Weighted Anderson clusters for the spin-(½, 1, 3/2) Heisenberg AB₂ chain

Each cell n ∈ ℤ has spins aₙ, bₙ and cₙ of lengths ½, 1 and 3/2 (ħ = 1), and

H = Σₙ [aₙ·bₙ + aₙ·cₙ + bₙ·aₙ₊₁ + cₙ·aₙ₊₁].

Bound the ground-state energy per cell, e, by sharing each coupling among its copies in a finite cluster, equally and then optimally.

Gaps and percentage ranges come from the printed, rounded bounds, and the ranges are rounded outwards (lower ends down, upper ends up).

If the translates of K add up to H, then e is at least K's lowest level. All bounds are verified and rounded outwards. On the consecutive sites a₁, b₁, c₁, a₂, b₂, c₂ (written a₁…c₂), equal shares give

K = (1/2) (a₁·b₁ + a₂·b₂ + a₁·c₁ + a₂·c₂) + b₁·a₂ + c₁·a₂.

The lowest sectors of K begin at −2.500 for total spin 1 (25 multiplets), −2.722 for 2 (29), −2.928 for 3 (23) and −3.146 for 4 (13). The lowest is a root of 8λ⁴ + 16λ³ − 48λ² − 46λ + 45. So e ≥ −3.146.

The lowest multiplet has ⟨a₁·b₁⟩ = −0.70 and ⟨a₂·b₂⟩ = −0.51; ⟨a₁·c₁⟩ = −1.04 and ⟨a₂·c₂⟩ = −0.76. To first order, moving part of a positive coupling to a copy with a higher mean raises the level. Optimizing and rounding gives

K = a₂·b₂ + a₂·c₂ + b₁·a₂ + c₁·a₂.

The lowest sectors of K begin at −2.000 for total spin 2, −2.5 for 3, −3 for 4 and −3 for 5. So e ≥ −3. These shares leave a₁ out altogether.

Matrix-product states of bond dimension χ give e ≤ −2.884 (χ = 2) and −2.978 (χ = 4 to 48). For 8 of the 14 clusters tried, picked by their results, the table has the lower bound with equal shares, that level's total spin, and the bound with optimized shares. A gap is the distance to −2.978 as a fraction of |e| ≈ 2.978.

cluster | spins | states | equal shares | total spin | gap | optimized | gap | time
a₁…a₂ | 4 | 48 | −3.5 | 3/2 | 18% | −3.5 | 18% | 0.02 s
a₁…b₂ | 5 | 144 | −3.383 | 5/2 | 14% | −3.380 | 13% | 0.03 s
c₁…a₃ | 5 | 192 | −3.318 | 3 | 11% | −3.311 | 11% | 0.04 s
b₁…c₂ | 5 | 288 | −3 | 9/2 | 0.74% | −3 | 0.74% | 0.01 s
a₁…c₂ | 6 | 576 | −3.146 | 4 | 5.6% | −3 | 0.74% | 0.07 s
c₁…c₃ | 7 | 2304 | −3.071 | 11/2 | 3.1% | −2.999 | 0.71% | 0.1 s
b₁…c₃ | 8 | 6912 | −2.990 | 13/2 | 0.40% | −2.990 | 0.40% | 0.2 s
a₁…c₃ | 9 | 13824 | −3.079 | 6 | 3.4% | −2.989 | 0.37% | 0.6 s

So −2.989 ≤ e ≤ −2.978. The lower bound comes from the row a₁…c₃, whose shares are listed below. The cluster a₁…b₂, which cuts b₀·a₁, c₀·a₁ on the left and a₂·c₂, b₂·a₃ on the right, leaves an optimized gap of 0.402, which is 18 times the 0.022 of b₁…c₂, which cuts a₁·b₁, a₁·c₁ on the left and b₂·a₃, c₂·a₃ on the right. On c₁…c₃ optimizing gains 0.072. With the rest kept equal, reweighting aₙ·bₙ alone recovers 2% of the unrounded gain; aₙ·cₙ alone, 9%; cₙ·aₙ₊₁ alone, 11% (separate gains need not add up).

On a₁…c₃, the rounded shares below, listed from left to right, prove e ≥ −2.989. At the optimum, some state of the lowest level gives all copies of a term one mean. The means are uncertified.

term | copies' means at equal shares | new shares | common mean at the optimum | trial state
aₙ·bₙ | −0.70, −0.53, −0.56 | 0.01, 0.53, 0.46 | −0.597 | −0.596
aₙ·cₙ | −1.05, −0.80, −0.83 | 0.01, 0.53, 0.46 | −0.896 | −0.894
bₙ·aₙ₊₁ | −0.64, −0.63 | 0.51, 0.49 | −0.598 | −0.596
cₙ·aₙ₊₁ | −0.95, −0.95 | 0.51, 0.49 | −0.898 | −0.894

The classical energy is −2.5, so fluctuations deepen it by 19.1 to 19.6%. Linear spin-wave theory gives −2.9749, above [−2.989, −2.978].

With coupling J on cₙ·aₙ₊₁, the cluster a₁…c₂ has these rounded best shares. The upper bounds use χ ≤ 16.

J | equal-share bound | shares of aₙ·bₙ | aₙ·cₙ | e ≥ | e ≤
0.25 | −2.497 | 0, 1 | 0, 1 | −2.405 | −2.383
0.5 | −2.690 | 0, 1 | 0, 1 | −2.583 | −2.563
1.5 | −3.663 | 0, 1 | 0, 1 | −3.476 | −3.450
2 | −4.216 | 0, 1 | 0, 1 | −3.991 | −3.960